The anatomy of a DQG certificate for the cyanogen radical cation (NCCN⁺), (7e, 8o)

The model geometry is linear, with these bond lengths in Å: C1–N1, C2–N2 1.19; C1–C2 1.35. H is the Coulomb Hamiltonian of 7 electrons in the 8 natural orbitals of a ²B₂g CASSCF/cc-pVDZ solution, with 9 inner orbitals (5 ag, 4 b₁u) kept full. This finite model is defined by its integrals in double precision, and its lower bounds say nothing about the continuum.

Orbitals (D2h labels; main atomic weights):
1 (b₂u): π(C–N, C–C); C 2p 63%, N 2p 36%
2 (b₃u): π(C–N, C–C); C 2p 66%, N 2p 33%
3 (b₃g): π(C–N); N 2p 66%, C 2p 33%
4 (b₂g): π(C–N); N 2p 71%, C 2p 28%
5 (b₂u): π*(C–N); N 2p 62%, C 2p 37%
6 (b₃u): π*(C–N); N 2p 65%, C 2p 33%
7 (b₃g): π*(C–N, C–C); C 2p 66%, N 2p 33%
8 (b₂g): π*(C–N, C–C); C 2p 71%, N 2p 28%

The determinant Φ with occupations |22210000⟩ and unpaired spins up lies at −184.1295 hartree. E is H's lowest doublet eigenvalue, in millihartree (mEh) from there, and −E will be called the correlation energy. Which spin and symmetry blocks of the D, Q and G conditions carry the lower bound, and which squares hold its slack?

Energy bounds are rounded outwards (lower ones down, upper ones up). The gaps and percentages that follow come from the printed numbers, except the channels' shares in Φ and Ψ, which are rounded to add up to 100%.

⟨H⟩ is linear in the one- and two-electron density matrices (the moments), so its minimum under conditions that every state obeys is a lower bound, here certified in interval arithmetic. The minimizing moments are called the optimum. With annihilators a, occupations n = a†a and their total N, ⟨B†B⟩ ≥ 0 for any linear combination B of monomials aa (D), a†a† (Q) or a†a (G). For aaa (T1) or a†aa (T2), the three-electron terms cancel in ⟨B†B + BB†⟩ ≥ 0. T2′ is ⟨B†B + CC†⟩ ≥ 0, where C is of type a†aa and B adds single annihilators to it. The moments are averaged over the doublet (Φ's and Ψ's below, too), and obey the sum rules ⟨S²⟩ = 3/4 and ⟨X(N − 7)⟩ = 0 for X = 1 or a†a. So the 7 electrons form 15/2 singlet and 27/2 triplet pairs, and the 9 holes 12 and 24. The singlet operators are P(p,q) = (a_p↑a_q↓ + a_q↑a_p↓)/√2, P(p,p) = a_p↑a_p↓ and C(p,q) = (a†_p↑a_q↑ + a†_p↓a_q↓)/√2, and the triplets are represented by R(p,q) = a_p↑a_q↑ and M(p,q) = a†_p↑a_q↓. Each condition thus splits into a singlet and a triplet channel, which are matrices with a row for each operator.

Full CI (588 ²B₂g functions) gives a state Ψ with the leading weights |22210000⟩ 0.846, |21210100⟩ 0.024, |12111010⟩ 0.018, |22012000⟩ 0.017, |21121000⟩ 0.012, |22101100⟩ 0.012 and occupations 1.936, 1.900, 1.892, 0.988, 0.120, 0.090, 0.051, 0.024. Another doublet lies only about 3.1 mEh higher, so an optimum may resemble a mixture of states more than Ψ. Ψ proves E ≤ −174.49 and is numerically exact, so a lower bound's gap to that is its own slack. DQG gives E ≥ −229.8 in 0.2 s, a gap of 55.31 mEh, or 32% of the correlation energy.

The multipliers found write H − L = Σ w B†B, with L the bound and w ≥ 0 in mEh, up to the sum rules and the spin average. So in Φ the squares add up to −L = 229.8 mEh. These are the largest, with the leading terms of each normalized B (all such details are uncertified).
block | terms of B that annihilate Φ | its other terms | w | ⟨B†B⟩ in Φ | product
G singlet B₁u | 0.39 C(4,6) + 0.37 C(3,5) + 0.36 C(2,4) + … | 0.21 C(4,2) + 0.17 C(6,4) + 0.14 C(5,3) + … | 1348 | 0.057 | 76.8
G singlet Ag | 0.49 C(3,7) + 0.47 C(4,8) + 0.45 C(1,5) + … | 0.17 C(5,1) + 0.17 C(6,2) + 0.14 C(7,3) + 0.13 C(8,4) + 0.12 C(4,4) + … | 894 | 0.085 | 76.0
G singlet B₁u | 0.61 C(2,8) + 0.61 C(1,7) + 0.24 C(3,5) + … | 0.14 C(8,2) + 0.13 C(7,1) + 0.10 C(5,3) − 0.09 C(4,2) + 0.09 C(6,4) | 570 | 0.053 | 30.2
D singlet Ag | 0.54 P(8,8) + 0.54 P(7,7) + 0.41 P(5,5) + … | 0.13 P(3,3) + 0.12 P(2,2) + 0.12 P(1,1) | 175 | 0.046 | 8.05
That is 83% of the sum.

In Ψ they add up to the gap, and the bound would be exact if every B annihilated Ψ. These are the largest there.
block | terms of B that annihilate Φ | its other terms | w | ⟨B†B⟩ in Ψ | product
G singlet B₁u | 0.39 C(4,6) + 0.37 C(3,5) + 0.36 C(2,4) + … | 0.21 C(4,2) + 0.17 C(6,4) + 0.14 C(5,3) + … | 1348 | 0.0080 | 10.8
G singlet B₁u | 0.61 C(2,8) + 0.61 C(1,7) + 0.24 C(3,5) + … | 0.14 C(8,2) + 0.13 C(7,1) + 0.10 C(5,3) − 0.09 C(4,2) + 0.09 C(6,4) | 570 | 0.017 | 9.69
G singlet Ag | 0.49 C(3,7) + 0.47 C(4,8) + 0.45 C(1,5) + … | 0.17 C(5,1) + 0.17 C(6,2) + 0.14 C(7,3) + 0.13 C(8,4) + 0.12 C(4,4) + … | 894 | 0.0048 | 4.29
D triplet Ag | 0.68 R(3,7) + 0.56 R(4,8) + 0.38 R(1,5) + … | none above 0.01 | 409 | 0.0040 | 1.64
That is 48% of the sum.

Each channel's share of those two sums, over all its squares before rounding, and the bound without it:
channel | rows | in Φ | in Ψ | E ≥ without it | factor on the gap
D singlet | 36 | 10% | 8% | −241.6 | ×1.21
D triplet | 28 | 1% | 12% | −250.7 | ×1.38
Q singlet | 36 | 4% | 9% | −242.6 | ×1.23
Q triplet | 28 | < 1% | 1% | −231.1 | ×1.02
G singlet | 64 | 81% | 60% | −1620 | ×26.1
G triplet | 64 | 4% | 10% | −238.6 | ×1.16

Without the G singlet, the optimum violates G, for example on orbitals 1, 2 [π(C–N, C–C)], 3, 4 [π(C–N)], 5 [π*(C–N)] and 7 [π*(C–N, C–C)]. Take B₁ = a†₃↑a₁↑, B₂ = a†₂↑a₄↑ and B₃ = a†₅↓a₇↓.
rounded mean of | Ψ | optimum
B₁†B₁ = n₁↑(1−n₃↑) = n₁↑ − n₁↑n₃↑ | 0.052 | 0.317
B₂†B₂ = (1−n₂↑)n₄↑ = n₄↑ − n₂↑n₄↑ | 0.033 | 0.183
B₃†B₃ = (1−n₅↓)n₇↓ = n₇↓ − n₅↓n₇↓ | 0.024 | 0.151
B₁†B₂ = a†₁↑a₃↑a†₂↑a₄↑ = a†₁↑a†₂↑a₄↑a₃↑ | 0.002 | −0.292
B₁†B₃ = a†₁↑a₃↑a†₅↓a₇↓ = a†₁↑a†₅↓a₇↓a₃↑ | −0.015 | −0.171
B₂†B₃ = a†₄↑a₂↑a†₅↓a₇↓ = a†₄↑a†₅↓a₇↓a₂↑ | −0.002 | −0.160
For B = B₁ + B₂ + B₃, the last column gives ⟨B†B⟩ = 0.317 + 0.183 + 0.151 − 2×0.292 − 2×0.171 − 2×0.160 = −0.595, against 0.079 in Ψ.

Without the D triplet, the optimum violates D, for example on orbitals 3 [π(C–N)] and 5 [π*(C–N)]. For B = a₅↑a₃↑, B†B = n₃↑n₅↑ has the mean 0.021 in Ψ, but −0.014 in that optimum.

Without the Q singlet, the optimum violates Q, for example on orbitals 3, 4 [π(C–N)]. Take B₁ = a†₃↑a†₃↓ and B₂ = a†₄↑a†₄↓.
rounded mean of | Ψ | optimum
B₁†B₁ = (1−n₃↑)(1−n₃↓) = 1 − n₃↑ − n₃↓ + n₃↑n₃↓ | 0.024 | −0.019
B₂†B₂ = (1−n₄↑)(1−n₄↓) = 1 − n₄↑ − n₄↓ + n₄↑n₄↓ | 0.026 | −0.025
B₁†B₂ = a₃↓a₃↑a†₄↑a†₄↓ = a†₄↑a†₄↓a₃↓a₃↑ | −0.001 | −0.099
The last column's −0.025 for B₂ is already impossible, and the cross term makes it worse. For B = B₁ + B₂, ⟨B†B⟩ = −0.019 − 0.025 − 2×0.099 = −0.242, against 0.048 in Ψ.

Without the D singlet, the optimum violates D, for example on orbitals 2 [π(C–N, C–C)] and 8 [π*(C–N, C–C)]. Take B₁ = a₂↓a₂↑ and B₂ = a₈↓a₈↑.
rounded mean of | Ψ | optimum
B₁†B₁ = n₂↑n₂↓ | 0.915 | 0.921
B₂†B₂ = n₈↑n₈↓ | 0.003 | −0.001
B₁†B₂ = a†₂↑a†₂↓a₈↓a₈↑ | −0.046 | −0.109
The last column's −0.001 for B₂ is already impossible, and the cross term makes it worse. For B = B₁ + 6B₂, ⟨B†B⟩ = 0.921 − 36×0.001 − 12×0.109 = −0.423, against 0.471 in Ψ.

Without the G triplet, the optimum violates G, for example on orbitals 2 [π(C–N, C–C)] and 6 [π*(C–N)]. Take B₁ = a†₆↑a₆↓ and B₂ = a†₂↑a₂↓.
rounded mean of | Ψ | optimum
B₁†B₁ = (1−n₆↑)n₆↓ = n₆↓ − n₆↑n₆↓ | 0.032 | 0.025
B₂†B₂ = (1−n₂↑)n₂↓ = n₂↓ − n₂↑n₂↓ | 0.035 | −0.001
B₁†B₂ = a†₆↓a₆↑a†₂↑a₂↓ = a†₂↑a†₆↓a₆↑a₂↓ | −0.003 | −0.024
The last column's −0.001 for B₂ is already impossible, and the cross term makes it worse. For B = B₁ + B₂, ⟨B†B⟩ = 0.025 − 0.001 − 2×0.024 = −0.024, against 0.061 in Ψ.

Dropping a single symmetry block of G gives these lower bounds, and factors on the gap.
symmetry | rows | singlet | triplet
Ag | 16 | −698 (×9.47) | −234.8 (×1.09)
B₁g | 16 | −235.0 (×1.09) | −230.2 (×1.01)
Au | 16 | −235.2 (×1.10) | −229.8 (×1.00)
B₁u | 16 | −1583 (×25.5) | −232.8 (×1.05)

Adding three-index channels to DQG, one at a time:
added | rows | E ≥ | gap closed | seconds
T1 doublet | 168 | −212.4 | 31% | 0.3
T1 quartet | 56 | −225.0 | 8.7% | 0.2
T2′ doublet | 520 | −194.09 | 65% | 1.6
T2′ quartet | 224 | −221.7 | 15% | 0.4
all four | 968 | −188.42 | 75% | 2.0